Casimir inequalities for a spin-(1, 3/2, ½, ½, ½) Heisenberg strip with five sites, one triangle and one pendant spin per cell

Each cell n ∈ ℤ has spins aₙ, bₙ, cₙ, dₙ and fₙ of lengths 1, 3/2, ½, ½ and ½ (ħ = 1), and

H = Σₙ [2 (aₙ·bₙ + bₙ·cₙ + cₙ·fₙ + fₙ·aₙ₊₁) + 3 (aₙ·cₙ + cₙ·dₙ)].

Bound the ground-state energy per cell, e, in exact rationals by adding angular momenta.

Bounds and percentage ranges are rounded outwards (lower ends down, upper ends up), but a fraction's decimal after ≈ is rounded to the nearest. The gap and percentages come from the printed bounds.

Averaged over n, let x = ⟨aₙ·bₙ⟩, y = ⟨aₙ·cₙ⟩, z = ⟨bₙ·cₙ⟩, u = ⟨cₙ·dₙ⟩, v = ⟨cₙ·fₙ⟩ and w = ⟨fₙ·aₙ₊₁⟩, so that e = 2x + 3y + 2z + 3u + 2v + 2w. A block here is two groups of spins, with one coupling inside each and one between them. The pairs in a group of total length A add up to [A(A + 1) − Σs(s + 1)]/2, and groups of lengths A ≥ B have a scalar product in [−B(A + 1), AB]. A block's lowest level is a linear inequality on the means, and a linear program combines these.

Single bonds give x ≥ −5/2, y ≥ −1, z ≥ −5/4, u ≥ −3/4, v ≥ −3/4 and w ≥ −1, so e ≥ −5 − 3 − 5/2 − 9/4 − 3/2 − 2 = −65/4 = −16.25.

Blocks of three spins:
- With a₁ + c₁ of length ½ or 3/2, 3 b₁·(a₁ + c₁) + 5 a₁·c₁ is at least −15/4 − 5 = −35/4 or −45/4 + 5/2 = −35/4, so 3x + 5y + 3z ≥ −35/4 (the last optimum had −65/4).
- a₂·(f₁ + b₂) ≥ −1×(2 + 1), so x + w ≥ −3 (was −7/2).
- c₁·(b₁ + d₁) ≥ −½×(2 + 1), so z + u ≥ −3/2 (was −2).
- c₁·(d₁ + f₁) ≥ −½×(1 + 1), so u + v ≥ −1 (was −3/2).
Then e = (3/5)(3x + 5y + 3z) + (1/5)(x + w) + (1/5)(z + u) + (4/5)u + 2(u + v) + (9/5)w ≥ −21/4 − 3/5 − 3/10 − 3/5 − 2 − 9/5 = −211/20 = −10.55. An optimal point is x = −2, y = −1/10, z = −3/4, u = −3/4, v = −1/4, w = −1. Such blocks of four, five or six gain nothing in x, y, z, u, v and w alone.

Bring in the uncoupled p = ⟨fₙ·bₙ₊₁⟩ and q = ⟨fₙ·cₙ₊₁⟩, which must cancel in the end:
- With f₁ + b₂ + c₂ of length ½, 3/2 or 5/2, 5 a₂·(f₁ + b₂ + c₂) + 2 (f₁·b₂ + f₁·c₂ + b₂·c₂) is at least −5 − 9/2 = −19/2, −25/2 − 3/2 = −14 or −35/2 + 7/2 = −14, so 5x + 5y + 2z + 5w + 2p + 2q ≥ −14.
- With f₁ + b₂ and a₂ + c₂ of lengths (1, ½), (1, 3/2), (2, ½) or (2, 3/2), 4 (f₁ + b₂)·(a₂ + c₂) + f₁·b₂ + 8 a₂·c₂ is at least −4 − 5/4 − 8 = −53/4, −10 − 5/4 + 4 = −29/4, −6 + 3/4 − 8 = −53/4 or −18 + 3/4 + 4 = −53/4, so 4x + 8y + 4z + 4w + p + 4q ≥ −53/4.
- With b₂ + c₂ of length 1 or 2, −4 f₁·(b₂ + c₂) + b₂·c₂ is at least −2 − 5/4 = −13/4 or −4 + 3/4 = −13/4, so z − 4p − 4q ≥ −13/4.
- f₁·c₂ ≤ ½×½, so q ≤ 1/4.
Then e = (1/5)(5x + 5y + 2z + 5w + 2p + 2q) + (1/4)(4x + 8y + 4z + 4w + p + 4q) + (7/16)(z + u) + (13/80)(z − 4p − 4q) + (9/16)u + 2(u + v) − (3/4)q ≥ −14/5 − 53/16 − 21/32 − 169/320 − 27/64 − 2 − 3/16 = −317/32 ≈ −9.9063. An optimal point is x = −51/32, y = −5/32, z = −3/4, u = −3/4, v = −1/4, w = −1, p = 3/8, q = 1/4.

Bring in the uncoupled r = ⟨bₙ·dₙ⟩ and t = ⟨aₙ·dₙ⟩, which must cancel in the end:
- With a₁ + b₁ + d₁ of length 0, 1, 2 or 3, 4 c₁·(a₁ + b₁ + d₁) + a₁·b₁ + a₁·d₁ + b₁·d₁ is at least 0 − 13/4 = −13/4, −4 − 9/4 = −25/4, −6 − 1/4 = −25/4 or −8 + 11/4 = −21/4, so x + 4y + 4z + 4u + r + t ≥ −25/4.
- With a₁ + b₁ of length ½, 3/2 or 5/2, −3 d₁·(a₁ + b₁) + a₁·b₁ is at least −3/4 − 5/2 = −13/4, −9/4 − 1 = −13/4 or −15/4 + 3/2 = −9/4, so x − 3r − 3t ≥ −13/4.
- c₁·(a₁ + d₁) ≥ −½×(3/2 + 1), so y + u ≥ −5/4.
- f₁·(c₁ + a₂) ≥ −½×(3/2 + 1), so v + w ≥ −5/4.
Then e = (3/10)(x + 4y + 4z + 4u + r + t) + (8/25)(5x + 5y + 2z + 5w + 2p + 2q) + (1/10)(x − 3r − 3t) + (1/5)(y + u) + (4/25)(z − 4p − 4q) + (8/5)(u + v) + (2/5)(v + w) ≥ −15/8 − 112/25 − 13/40 − 1/4 − 13/25 − 8/5 − 1/2 = −191/20 = −9.55. An optimal point is x = −8/5, y = −1/2, z = −1/20, u = −3/4, v = −1/4, w = −1, p = 11/20, q = 1/4, r = 1/20, t = 1/2.

All two-group blocks of up to six among seven consecutive spins (ordered a₁, b₁, c₁, d₁, f₁, a₂, …), with 30 unknowns, give e ≥ −9.4795 from 20 inequalities, a separate certificate that is not printed. The uncoupled p, q, r and t were picked with hindsight, by trying subsets of the means in this program's certificate.

From above, take products of blocks in which two groups at full length are coupled to their least total spin. The projection theorem gives the moments, and a bond between blocks has their product. Periods of 1 and 2 cells were searched.
- Single spins, repeated every cell: point a₁, c₁ up and b₁, d₁, f₁ down. Then x = −3/2, y = 1/2, z = −3/4, u = −1/4, v = −1/4 and w = −1/2, so e ≤ −21/4 = −5.25.
- Pairs, repeated every cell: couple b₁ with a₁ to total spin ½, pointing up, so that ⟨a₁·b₁⟩ = −5/2, ⟨bᶻ₁⟩ = 5/6 and ⟨aᶻ₁⟩ = −1/3; couple c₁ with d₁ to a singlet, so that ⟨c₁·d₁⟩ = −3/4; point f₁ up. Then x = −5/2, y = 0, z = 0, u = −3/4, v = 0 and w = −1/6, so e ≤ −91/12 ≈ −7.5833.
- Up to five spins, repeated every cell: couple c₁ with d₁ to a singlet, so that ⟨c₁·d₁⟩ = −3/4; couple f₁ + b₂ (spin 2) with a₂ to total spin 1, pointing up, so that ⟨f₁·a₂⟩ = −3/4, ⟨a₂·b₂⟩ = −9/4, ⟨fᶻ₁⟩ = 3/8, ⟨bᶻ₂⟩ = 9/8 and ⟨aᶻ₂⟩ = −1/2. Then x = −9/4, y = 0, z = 0, u = −3/4, v = 0 and w = −3/4, so e ≤ −33/4 = −8.25.

Numerically, locally translation-invariant density matrices on 9 spins certify e ≥ −8.864 (3 s for the best cluster tried), and a matrix-product state of bond dimension 32 certifies e ≤ −8.849 (0.8 s). The gap between the rational bounds −9.4795 (from all two-group blocks) and −33/4 is 1.23, about 14% of |e| ≈ 8.849. By the numerical bounds, the rational lower bound's own error is 50 to 52% of that gap.

The matrix-product state has x = −2.136, y = −0.017, z = −0.349, u = −0.618, v = −0.225, w = −0.762, p = 0.682, q = 0.008, r = 0.234 and t = 0.047 (uncertified). Its excess over −191/20 is the sum of each inequality's slack times its multiplier:

inequality | slack | multiplier | product
x + 4y + 4z + 4u + r + t ≥ −25/4 | 0.459 | 3/10 | 0.138
5x + 5y + 2z + 5w + 2p + 2q ≥ −14 | 0.107 | 8/25 | 0.034
x − 3r − 3t ≥ −13/4 | 0.271 | 1/10 | 0.027
y + u ≥ −5/4 | 0.615 | 1/5 | 0.123
z − 4p − 4q ≥ −13/4 | 0.141 | 4/25 | 0.023
u + v ≥ −1 | 0.157 | 8/5 | 0.251
v + w ≥ −5/4 | 0.263 | 2/5 | 0.105

These products, from the rounded means, add up to 0.701.

With coupling J on the x, z, v and w bonds, e = Jx + 3y + Jz + 3u + Jv + Jw. Keep to coupled pairs. Other blocks then matter too:
- c₁·(b₁ + d₁ + f₁) ≥ −½×(5/2 + 1), so z + u + v ≥ −7/4.
- c₁·(b₁ + f₁) ≥ −½×(2 + 1), so z + v ≥ −3/2.

J | optimal x, y, z, u, v, w | e ≥
0 to 9/5 | −2, −1/2, −1/12, −3/4, −1/4, −1 | −15/4 − (10/3)J
9/5 to 24/5 | −2, −1/10, −3/4, −3/4, −1/4, −1 | −51/20 − 4J
24/5 to 12 | −11/5, 1/5, −21/20, −1/4, −9/20, −4/5 | −3/20 − (9/2)J